Klein–Gordon levels of a spinless particle in a Coulomb potential with a Gaussian well, from both sides

In the continuum in three dimensions (ħ = c = 1, unit mass), (E − V)²ψ = (1 − ∇²)ψ with V = −0.35/r − 0.3e^(−0.05r²). The less singular solution is taken at r = 0. Bound the lowest positive E for ℓ = 0, ℓ = 1 and ℓ = 2. Errors are relative to the binding energy 1 − E.

Bounds are rounded outwards (lower ones down, upper ones up). Errors come from the printed numbers.

In each sector, and for any φ(r), completing a square gives 1 − ∇² ≥ M = 1 + φ′ + (2ℓ + 2)φ/r − φ². A solution needs (E − V)² ≥ M somewhere, and V ≤ 0, so E ≥ inf L with L = V + √M. From above, a trial energy E < 1 is at or above the level once ⟨(E − V)²⟩ ≥ 1 + ⟨p²⟩ in some state, so any reduced radial function u gives E ≤ ⟨V⟩ + √(1 + ⟨p²⟩ − ⟨V²⟩ + ⟨V⟩²). From a simple start, and with coefficients from convex optimization, each step adds the term that does best and can be rounded and proved in interval arithmetic, with near ties going to the shorter formula. A few of the others, picked by rank, are compared with it, using unrounded and uncertified optima. The tables give L at a few radii, the lower bound's error, and the time to round and prove it. Errors are measured from the middle of a validated node count's interval.

Take ℓ = 0.
1. With φ = 0.143/r + 0.5, M = 0.122551/r² + 0.857/r + 0.75 and L ≥ 0.671, tightest at r ≈ 1.5.
2. Adding r/(25 + r²) removes 80% of the error. That gain would be 92% as large with e^(−0.5r) and 49% with 1/(5 + r). With φ = 0.16/r + 0.37 + 2.7r/(25 + r²), M = 0.1344/r² + 0.6216/r + 0.8631 + 7.236/(25 + r²) − 1.998r/(25 + r²) − 12.69r²/(25 + r²)² and L ≥ 0.7002, tightest at r ≈ 0.34 and 2.4.
3. Adding r e^(−0.5r) removes 66% of the error. That gain would be 89% as large with r/(4 + r²) and 28% with r/(1 + r²). With φ = 0.143/r + 0.44 + 3r/(25 + r²) − 0.1056r e^(−0.5r), M = 0.122551/r² + 0.75416/r + 0.8064 − 0.2865984e^(−0.5r) + 0.145728r e^(−0.5r) + 8.142/(25 + r²) − 2.64r/(25 + r²) − 0.01115136r²e^(−r) + 0.6336r²e^(−0.5r)/(25 + r²) − 15r²/(25 + r²)² and L ≥ 0.7052, tightest at r ≈ 0.86 and 2.7.
4. Adding r e^(−0.2r) removes 92% of the error. That gain would be 88% as large with e^(−r) and 50% with r/(4 + r²). With φ = 0.14293/r + 0.416 − 2.2r/(25 + r²) − 0.1889r e^(−0.5r) + 0.33233r e^(−0.2r), φ′ + 2φ/r = 0.14293/r² + 0.832/r − 2.2(75 + r²)/(25 + r²)² + 0.09445(r − 6)e^(−0.5r) + 0.066466(15 − r)e^(−0.2r) and L ≥ 0.70752, tightest at r ≈ 0.62, 2.2 and 4.6.
A node count gives 0.707727 < E < 0.707728.
step | L(0.2) | L(0.84) | L(1.8) | L(3.2) | L(5) | error | time
1 | 0.796 | 0.688 | 0.675 | 0.726 | 0.806 | 13% | 50 ms
2 | 0.7080 | 0.7066 | 0.7025 | 0.7057 | 0.7445 | 2.6% | 0.1 s
3 | 0.7276 | 0.7053 | 0.7063 | 0.7061 | 0.7223 | 0.86% | 0.2 s
4 | 0.70986 | 0.70762 | 0.70758 | 0.70767 | 0.70764 | 0.071% | 0.3 s
u = r e^(−0.67r) has ⟨p²⟩ = 0.4489, ⟨V⟩ ≈ −0.46242 and ⟨V²⟩ ≈ 0.28770, so the root is about 1.17262 and E ≤ 0.7102 (0.85%). u = r^0.93 e^(−0.631r) has ⟨p²⟩ ≈ 0.46298, ⟨V⟩ ≈ −0.46399 and ⟨V²⟩ ≈ 0.30102, so the root is about 1.17356 and E ≤ 0.7096 (0.64%). The Schrödinger level, near 0.7483 with its rest mass, is too high by about 14%.

Take ℓ = 1.
1. With φ = 0.1/r + 0.47, M = 0.29/r² + 1.786/r + 0.7791 and L ≥ 0.8778, tightest at r ≈ 2.9.
2. Adding r e^(−0.2r) removes 74% of the error. That gain would be 99% as large with r/(25 + r²). With φ = 0.2/r − 0.1 + 0.333r e^(−0.2r), M = 0.56/r² − 0.36/r + 0.99 + 1.5318e^(−0.2r) − 0.110889r²e^(−0.4r) and L ≥ 0.9024, tightest at r ≈ 3.9.
3. Adding r e^(−0.5r) removes 95% of the error. That gain would be 95% as large with r/(4 + r²). With φ = 0.07/r + 0.196 + 0.243r e^(−0.2r) − 0.1516r e^(−0.5r), M = 0.2051/r² + 0.75656/r + 0.961584 + 1.18098e^(−0.2r) − 0.143856r e^(−0.2r) − 0.059049r²e^(−0.4r) − 0.736776e^(−0.5r) + 0.1352272r e^(−0.5r) + 0.0736776r²e^(−0.7r) − 0.02298256r²e^(−r) and L ≥ 0.91048, tightest at r ≈ 1.5, 3.5 and 7.2.
A node count gives 0.910879 < E < 0.910880.
step | L(1) | L(2.4) | L(3.9) | L(6) | L(10) | error | time
1 | 1.0543 | 0.8837 | 0.8908 | 0.9336 | 0.9431 | 37% | 40 ms
2 | 0.9040 | 0.9101 | 0.9024 | 0.9142 | 0.9447 | 9.5% | 90 ms
3 | 0.91255 | 0.91074 | 0.91052 | 0.91075 | 0.91537 | 0.45% | 0.2 s
u = r² e^(−0.55r) has ⟨p²⟩ = 0.3025, ⟨V⟩ ≈ −0.22169 and ⟨V²⟩ ≈ 0.06562, so the root is about 1.13403 and E ≤ 0.9124 (1.7%). u = r² e^(−0.631√(r² + 4)) has ⟨p²⟩ ≈ 0.307148, ⟨V⟩ ≈ −0.226108 and ⟨V²⟩ ≈ 0.065283, so the root is about 1.137097 and E ≤ 0.91099 (0.12%).

Take ℓ = 2.
1. With φ = 1.6/r + 0.21, M = 5.44/r² + 0.588/r + 0.9559 and L ≥ 0.9771, tightest at r ≈ 4.4 and 110.
2. Adding r e^(−r) removes 88% of the error. That gain would be 90% as large with r/√(4 + r²). With φ = 2.5/r + 0.042 − 2.93r e^(−r), M = 6.25/r² + 0.042/r + 0.998236 − 5.86e^(−r) + 3.17612r e^(−r) − 8.5849r²e^(−2r) and L ≥ 0.99041, tightest at r ≈ 5.1 and 19.
3. Adding e^(−0.2r) removes 39% of the error. That gain would be 91% as large with r/(2500 + r²). With φ = 0.6/r + 0.13 − 2.17r e^(−r) + 0.79e^(−0.2r), M = 2.64/r² + 0.624/r + 0.9831 + 3.792e^(−0.2r)/r − 0.3634e^(−0.2r) − 0.6241e^(−0.4r) − 12.586e^(−r) + 2.7342r e^(−r) + 3.4286r e^(−1.2r) − 4.7089r²e^(−2r) and L ≥ 0.99112, tightest at r ≈ 5.7 and 17.
A node count gives 0.992207 < E < 0.992208.
step | L(4) | L(11) | L(21) | L(33) | L(50) | error | time
1 | 0.9789 | 0.9943 | 0.9814 | 0.9787 | 0.9778 | 194% | 50 ms
2 | 0.99370 | 0.99421 | 0.99051 | 0.99201 | 0.99379 | 23% | 90 ms
3 | 1.00169 | 0.99328 | 0.99126 | 0.99144 | 0.99131 | 14% | 0.2 s
u = r³ e^(−0.13r) has ⟨p²⟩ = 0.0169, ⟨V⟩ ≈ −0.015451 and ⟨V²⟩ ≈ 0.000321, so the root is about 1.008374 and E ≤ 0.99293 (9.3%). u = r^1.72 e^(−0.0911r) has ⟨p²⟩ ≈ 0.0271314, ⟨V⟩ ≈ −0.0206856 and ⟨V²⟩ ≈ 0.0009915, so the root is about 1.0131968 and E ≤ 0.99252 (4.0%).

Without the node counts, the best bounds above put the steps from one of these levels to the next between 0.2008 and 0.2035, and between 0.0801 and 0.0821.